A wire network of six cells at flux 1/4 per square

· · 1 · ·
· 2 3 · ·
· 4 4 · ·
4 4 5 6 6

Equal digits mark the unit squares of one cell, and thin wires follow the cells' outlines. With f = 1/4 flux quanta per square, bound the lowest eigenvalue λ of (−i d/ds − a)², where a is the vector potential along a wire and junctions are Kirchhoff. In a superconductor, λ sets the Little–Parks shift of Tc.

Bounds are rounded outwards (lower ones down, upper ones up). Percentages come from the printed bounds.

From the picture's lower left corner, the junctions are at A(2, 3), B(3, 3), C(1, 2), D(2, 2), E(3, 2), F(3, 1), G(2, 0), H(3, 0). A ring of length P whose flux is δ from an integer costs at least (2πδ/P)². Share out each wire's kinetic energy among rings:

cells enclosed | wires | P | flux | level | share | share×level ≥
5 | FG FH GH | 4 | 1/4 | π²/64 | 1/4 | 0.0385
6 | FH FH′ | 6 | 1/2 | π²/36 | 1/4 | 0.0685
1, 3 | AB′ AD BE DE | 6 | 1/2 | π²/36 | 1/4 | 0.0685
2, 3 | AB AC BE CD DE | 6 | 1/2 | π²/36 | 1/4 | 0.0685
1, 3, 4 | AB′ AD BE CD CG EF FG | 14 | 3/2 | π²/196 | 1/4 | 0.0125
2, 3, 4 | AB AC BE CG EF FG | 12 | 3/2 | π²/144 | 1/4 | 0.0171
2, 4, 5 | AC AD CG DE EF FH GH | 12 | 3/2 | π²/144 | 1/2 | 0.0342

No wire's shares may exceed 1 in all, and each wire collects share×level from every ring through it. The phase θ is for later.

wire | cells beside it | ℓ | θ = 2πf∫x dy | share used | cost per probability
AB | 1, 3 | 1 | 0 | 1/2 | 0.0685 + 0.0171 = 0.0856
AB′ | 1 | 3 | −π/2 | 1/2 | 0.0685 + 0.0125 = 0.0810
AC | 2 | 2 | −π/2 | 1 | 0.0685 + 0.0171 + 0.0342 = 0.1198
AD | 2, 3 | 1 | −π | 1 | 0.0685 + 0.0125 + 0.0342 = 0.1152
BE | 3 | 1 | −3π/2 | 1 | 0.0685 + 0.0685 + 0.0125 + 0.0171 = 0.1666
CD | 2, 4 | 1 | 0 | 1/2 | 0.0685 + 0.0125 = 0.0810
CG | 4 | 5 | −π/2 | 1 | 0.0125 + 0.0171 + 0.0342 = 0.0638
DE | 3, 4 | 1 | 0 | 1 | 0.0685 + 0.0685 + 0.0342 = 0.1712
EF | 4 | 1 | −3π/2 | 1 | 0.0125 + 0.0171 + 0.0342 = 0.0638
FG | 4, 5 | 2 | −π | 3/4 | 0.0385 + 0.0125 + 0.0171 = 0.0681
FH | 5, 6 | 1 | −3π/2 | 1 | 0.0385 + 0.0685 + 0.0342 = 0.1412
FH′ | 6 | 5 | −5π/2 | 1/4 | 0.0685
GH | 5 | 1 | 0 | 3/4 | 0.0385 + 0.0342 = 0.0727

The cheapest wire bounds the whole, so λ ≥ 0.0638, set by CG and EF. From above, London's trial state has constant modulus. If its phase winds (0, 0, 0, 1, 0, 1) times around the cells, its loop currents 2πj obey Kirchhoff's equations, with lengths as resistances and winding − flux as the source:

4j₁ − j₃ = −1/4
4j₂ − j₃ − j₄ = −1/4
−j₁ − j₂ + 4j₃ − j₄ = −1/4
−j₂ − j₃ + 10j₄ − 2j₅ = 1 − 1
−2j₄ + 4j₅ − j₆ = −1/4
−j₅ + 6j₆ = 1 − 1/2

Thus j ≈ (−0.092349, −0.100926, −0.119396, −0.034308, −0.061378, 0.073104), and Σj×(right side) ≈ 0.13006. Times 4π², over the total length 25, this gives λ ≤ 0.2054. The windings (0, 0, 0, 1, 0, 0) give the next-lowest value, 0.2506.

Solving on each wire gives an exact count. The levels below k² number Σ⌊kℓ/π⌋ plus the negative pivots of the Hermitian matrix with diagonal Σ cot kℓ and off-diagonals −Σexp(iθ)/sin kℓ.

Here every kℓ is below π, so only the pivots count.

k | pivots, A to H | count
0.3744 | 6.65, 4.26, 2.89, 3.36, 4.45, 4.18, 1.84, 0.0035 | 0
0.3745 | 6.64, 4.26, 2.88, 3.35, 4.45, 4.17, 1.84, −0.0028 | 1

The count gives 0.140175 ≤ λ ≤ 0.140251. The rings reach 45% of that upper bound, and London's exceeds it by 46%.

The three methods at this and other fields:

flux f | rings' bound, best shares | λ | London's bound | windings
1/16 | 0.0212 | 0.0352 to 0.0353 | 0.0365 | (0, 0, 0, 0, 0, 0)
1/8 | 0.0416 | 0.0734 to 0.0735 | 0.0751 | (0, 0, 0, 1, 0, 0)
3/16 | 0.0425 | 0.103 to 0.104 | 0.127 | (0, 0, 0, 1, 0, 0)
1/4 | 0.0685 | 0.140175 to 0.140251 | 0.206 | (0, 0, 0, 1, 0, 1)
3/8 | 0.0619 | 0.143 to 0.144 | 0.289 | (0, 0, 1, 2, 0, 1)
1/2 | 0.0761 | 0.163 to 0.164 | 0.339 | (0, 0, 1, 2, 1, 1)